Weighted Anderson clusters for a spin-(½, ½, ½, ½, 3/2) Heisenberg strip with five sites, two triangles and one square per cell

Each cell n ∈ ℤ has spins aₙ, bₙ, cₙ, dₙ and fₙ of lengths ½, ½, ½, ½ and 3/2 (ħ = 1), and

H = Σₙ [aₙ·bₙ + aₙ·cₙ + aₙ·dₙ + bₙ·fₙ + cₙ·dₙ + dₙ·fₙ + fₙ·aₙ₊₁ + fₙ·bₙ₊₁].

Bound the ground-state energy per cell, e, by sharing each coupling among its copies in a finite cluster, equally and then optimally.

Gaps come from the printed, rounded bounds.

If the translates of K add up to H, then e is at least K's lowest level. All bounds are verified and rounded outwards. On the consecutive sites f₁, a₂, b₂, c₂, d₂, f₂ (written f₁…f₂), equal shares give

K = a₂·b₂ + a₂·c₂ + a₂·d₂ + b₂·f₂ + c₂·d₂ + d₂·f₂ + f₁·a₂ + f₁·b₂.

The lowest sectors of K begin at −3.626 for total spin 0 (6 multiplets), −4.032 for 1 (14), −4.5874 for 2 (15) and −3.127 for 3 (11). So e ≥ −4.588.

On d₁…f₂, equal shares give

K = a₂·b₂ + a₂·c₂ + a₂·d₂ + b₂·f₂ + c₂·d₂ + (1/2) (d₁·f₁ + d₂·f₂) + f₁·a₂ + f₁·b₂.

The lowest sectors of K begin at −3.971 for total spin ½ (20 multiplets), −4.591 for 3/2 (29), −3.812 for 5/2 (26) and −2.700 for 7/2 (16). So e ≥ −4.591.

The lowest multiplet has ⟨d₁·f₁⟩ = −1.20 and ⟨d₂·f₂⟩ = −0.99. To first order, moving part of a positive coupling to a copy with a higher mean raises the level. Optimizing and rounding gives

K = a₂·b₂ + a₂·c₂ + a₂·d₂ + b₂·f₂ + c₂·d₂ + 0.25 d₁·f₁ + 0.75 d₂·f₂ + f₁·a₂ + f₁·b₂.

The lowest sectors of K begin at −3.981 for total spin ½, −4.564 for 3/2, −4.159 for 5/2 and −2.837 for 7/2. So e ≥ −4.564.

Matrix-product states of bond dimension χ give e ≤ −3.920 (χ = 2), −4.334 (χ = 4), −4.378 (χ = 8) and −4.382 (χ = 16 to 48). For 11 of the 23 clusters tried, picked by their results, the table has the lower bound with equal shares, that level's total spin, and the bound with optimized shares. A gap is the distance to −4.382 as a fraction of |e| ≈ 4.382.

cluster | spins | states | equal shares | total spin | gap | optimized | gap | time
f₁…f₂ | 6 | 256 | −4.588 | 2 | 4.7% | −4.588 | 4.7% | 0.02 s
d₁…f₂ | 7 | 512 | −4.591 | 3/2 | 4.8% | −4.564 | 4.2% | 0.04 s
f₁…b₃ | 8 | 1024 | −4.619 | 1 | 5.4% | −4.534 | 3.5% | 0.07 s
a₁…d₂ | 9 | 1024 | −5.209 | ½ | 19% | −4.774 | 8.9% | 0.09 s
b₁…f₂ | 9 | 2048 | −4.614 | 3/2 | 5.3% | −4.514 | 3.0% | 0.1 s
c₁…a₃ | 9 | 2048 | −4.733 | 3/2 | 8.0% | −4.530 | 3.4% | 0.1 s
d₁…b₃ | 9 | 2048 | −4.702 | ½ | 7.3% | −4.529 | 3.4% | 0.1 s
f₁…c₃ | 9 | 2048 | −4.641 | 3/2 | 5.9% | −4.486 | 2.4% | 0.1 s
f₁…d₃ | 10 | 4096 | −4.703 | 1 | 7.3% | −4.475 | 2.1% | 0.3 s
f₁…f₃ | 11 | 16384 | −4.492 | 5/2 | 2.5% | −4.443 | 1.4% | 1 s
b₁…c₃ | 12 | 16384 | −4.686 | 1 | 6.9% | −4.465 | 1.9% | 0.7 s

So −4.443 ≤ e ≤ −4.382. The lower bound comes from the row f₁…f₃, whose shares are listed below. Optimized, f₁…c₃ already beats the −4.492 of eleven spins with equal shares. The cluster a₁…d₂, which cuts f₀·a₁, f₀·b₁ on the left and b₂·f₂, d₂·f₂ on the right, leaves an optimized gap of 0.392, which is 3.8 times the 0.104 of f₁…c₃, which cuts b₁·f₁, d₁·f₁ on the left and a₃·d₃, b₃·f₃, c₃·d₃ on the right. On f₁…c₃ optimizing gains 0.155. With the rest kept equal, reweighting aₙ·bₙ alone recovers 8% of the unrounded gain; aₙ·cₙ alone, 41%; fₙ·aₙ₊₁ alone, 47%; fₙ·bₙ₊₁ alone, 72% (separate gains need not add up).

On f₁…f₃, the rounded shares below, listed from left to right, prove e ≥ −4.443. At the optimum, some state of the lowest level gives all copies of a term one mean. The means are uncertified.

term | copies' means at equal shares | new shares | common mean at the optimum | trial state
aₙ·bₙ | 0.17, 0.13 | 0.185, 0.815 | 0.149 | 0.152
aₙ·cₙ | −0.31, −0.38 | 0.232, 0.768 | −0.365 | −0.370
aₙ·dₙ | 0.08, 0.07 | 0.532, 0.468 | 0.081 | 0.086
bₙ·fₙ | −0.92, −1.08 | 0.656, 0.344 | −0.993 | −0.979
cₙ·dₙ | −0.32, −0.25 | 0.8, 0.2 | −0.300 | −0.300
dₙ·fₙ | −1.10, −1.18 | 0.968, 0.032 | −1.124 | −1.112
fₙ·aₙ₊₁ | −1.15, −1.06 | 0.072, 0.928 | −1.071 | −1.065
fₙ·bₙ₊₁ | −0.93, −0.74 | 0.395, 0.605 | −0.820 | −0.795

With coupling J on fₙ·bₙ₊₁, the cluster d₁…f₂ has these rounded best shares. The upper bounds use χ ≤ 16.

J | equal-share bound | shares of dₙ·fₙ | e ≥ | e ≤
0.25 | −4.217 | 0, 1 | −4.168 | −4.093
0.5 | −4.279 | 0.1, 0.9 | −4.237 | −4.114
1.5 | −5.057 | 0.25, 0.75 | −5.038 | −4.850
2 | −5.594 | 0.25, 0.75 | −5.579 | −5.394